Completing the square for a three-term power-law potential in two dimensions

(a) A particle in two dimensions has H = −∇² + V with V = r⁴/2 − r³/2 − 10/r (ħ²/2m = 1). E₀ is its lowest energy with angular momentum ℓ = 2. Bound E₀ from below by factorizing H, and from above by a trial state.
(b) As in (a), with V = 2r⁴ − r³/2 − 10/r.
(c) As in (a), with V = 4r⁴ − r³/2 − 10/r.

Bounds are rounded outwards (lower ones down, upper ones up). Gaps, and the percentages by which bounds miss, come from the rounded numbers as printed.

(a) Writing ψ = r²e^(2iθ)f(r) makes f a radial function in 6 dimensions, with ∇²f = f″ + 5f′/r and weight r⁵.

For real W(r), integrating ‖f′ + Wf‖² by parts gives H = A†A + U, with A = d/dr + W and U = V + div W − W², where div W = W′ + 5W/r (it is enough to treat f that vanish near r = 0). As A†A ≥ 0, E₀ ≥ inf U, and a number lies under U if the difference can be written with no negative term.

With W = a, U = r⁴/2 − r³/2 − a² + (5a − 10)/r, and inf U is largest near a = 2.23. For W = 7/3,
  div W = 35/(3r) and W² = 49/9
  U = r⁴/2 − r³/2 − 49/9 + 5/(3r)
  r(U + 47/12) = r⁵/2 − r⁴/2 − 55r/36 + 5/3 = r(r − 7/6)²(r²/2 + 2r/3 + 7/8) + (245/216)(r − 6/5)² + r/288 + 1/30 ≥ 0
so E₀ ≥ −47/12 > −3.92.

With W = br² + a, U = (1/2 − b²)r⁴ − r³/2 − 2abr² + 7br − a² + (5a − 10)/r, and inf U is largest near a = 2.02 and b = 0.312. For W = 3r²/10 + 81/40,
  div W = 21r/10 + 81/(8r) and W² = 9r⁴/100 + 243r²/200 + 6561/1600
  U = 41r⁴/100 − r³/2 − 243r²/200 + 21r/10 − 6561/1600 + 1/(8r)
  r(U + 6608/2025) = 41r⁵/100 − r⁴/2 − 243r³/200 + 21r²/10 − 108529r/129600 + 1/8 = (r − 4/3)²[(r − 1/3)²(41r/100 + 81/128) + 449r²/1920 + 11r/1024] + 901r³/230400 ≥ 0
so E₀ ≥ −6608/2025 > −3.27.

Upper bound. The mean energy of any trial state is at least E₀. The state f = e^(−a²r²/2) has ⟨rⁿ⁺²⟩/⟨rⁿ⟩ = (n + 6)/(2a²) and ⟨r⟩ = 15√π/(16a), and kinetic energy 3a². So ⟨H⟩ = 3a² + 6/a⁴ − 105√π/(64a³) − 15√π·a/4, which has a minimum near a = 1.43, and a = 3/2 gives E₀ ≤ 27/4 + 32/27 − 35√π/72 − 45√π/8 = 857/108 − 55√π/9 < −2.89.

So −3.27 ≤ E₀ ≤ −2.89, a gap of 5.8% of the kinetic energy (6.50). Numerically (uncertified) E₀ ≈ −3.102. On the same scale the lower bounds −3.92 and −3.27 miss it by 13% and 2.6%, and the upper by 3.3%. In the numerical state, and for the last W, ⟨A†A⟩ makes up 9% of E₀ + 6608/2025 and ⟨U + 6608/2025⟩ the other 91%.

(b) With W = a, U = 2r⁴ − r³/2 − a² + (5a − 10)/r, and inf U is largest near a = 2.77. For W = 3,
  div W = 15/r and W² = 9
  U = 2r⁴ − r³/2 − 9 + 5/r
  r(U + 13/5) = 2r⁵ − r⁴/2 − 32r/5 + 5 = (r − 1)²(2r³ + 7r²/2 + 5r + 1/10) + (32/5)(r − 7/8)² ≥ 0
so E₀ ≥ −13/5 = −2.6.

Upper bound. The state f = e^(−a²r²/2) has ⟨rⁿ⁺²⟩/⟨rⁿ⟩ = (n + 6)/(2a²) and ⟨r⟩ = 15√π/(16a), and kinetic energy 3a². So ⟨H⟩ = 3a² + 24/a⁴ − 105√π/(64a³) − 15√π·a/4, which has a minimum near a = 1.81, and a = 7/4 gives E₀ ≤ 147/16 + 6144/2401 − 15√π/49 − 105√π/16 < −0.42.

So −2.60 ≤ E₀ ≤ −0.42, a gap of 22% of the kinetic energy (10.1). Numerically (uncertified) E₀ ≈ −0.583. On the same scale the lower bound misses it by 20%, and the upper by 1.6%. In the numerical state, ⟨A†A⟩ makes up 20% of E₀ + 13/5 and ⟨U + 13/5⟩ the other 80%.

(c) With W = a, U = 4r⁴ − r³/2 − a² + (5a − 10)/r, and inf U is largest near a = 3.05. For W = 3,
  div W = 15/r and W² = 9
  U = 4r⁴ − r³/2 − 9 + 5/r
  r(U + 7/5) = 4r⁵ − r⁴/2 − 38r/5 + 5 = (r − 4/5)²(4r³ + 59r²/10 + 172r/25 + 679/125) + (9/5)(r − 23/25)² ≥ 0
so E₀ ≥ −7/5 = −1.4.

With W = br² + a, U = (4 − b²)r⁴ − r³/2 − 2abr² + 7br − a² + (5a − 10)/r, and inf U is largest near a = 2.22 and b = 1.62. For W = 8r²/5 + 67/30,
  div W = 56r/5 + 67/(6r) and W² = 64r⁴/25 + 536r²/75 + 4489/900
  U = 36r⁴/25 − r³/2 − 536r²/75 + 56r/5 − 4489/900 + 7/(6r)
  r(U − 7/6) = 36r⁵/25 − r⁴/2 − 536r³/75 + 56r²/5 − 5539r/900 + 7/6 = (r − 1)²[(r − 1/2)²(36r/25 + 91/50) + 2(r − 71/120)² + 83/7200] + r/180 ≥ 0
so E₀ ≥ 7/6 > 1.166.

Upper bound. The state f = e^(−a²r²/2) has ⟨rⁿ⁺²⟩/⟨rⁿ⟩ = (n + 6)/(2a²) and ⟨r⟩ = 15√π/(16a), and kinetic energy 3a². So ⟨H⟩ = 3a² + 48/a⁴ − 105√π/(64a³) − 15√π·a/4, which has a minimum near a = 2.01, and a = 2 gives E₀ ≤ 12 + 3 − 105√π/512 − 15√π/2 = 15 − 3945√π/512 < 1.344.

So 1.166 ≤ E₀ ≤ 1.344, a gap of 1.4% of the kinetic energy (12.3). Numerically (uncertified) E₀ ≈ 1.2357. On the same scale the lower bounds −1.400 and 1.166 miss it by 21% and 0.57%, and the upper by 0.88%. In the numerical state, and for the last W, ⟨A†A⟩ makes up 2% of E₀ − 7/6 and ⟨U − 7/6⟩ the other 98%.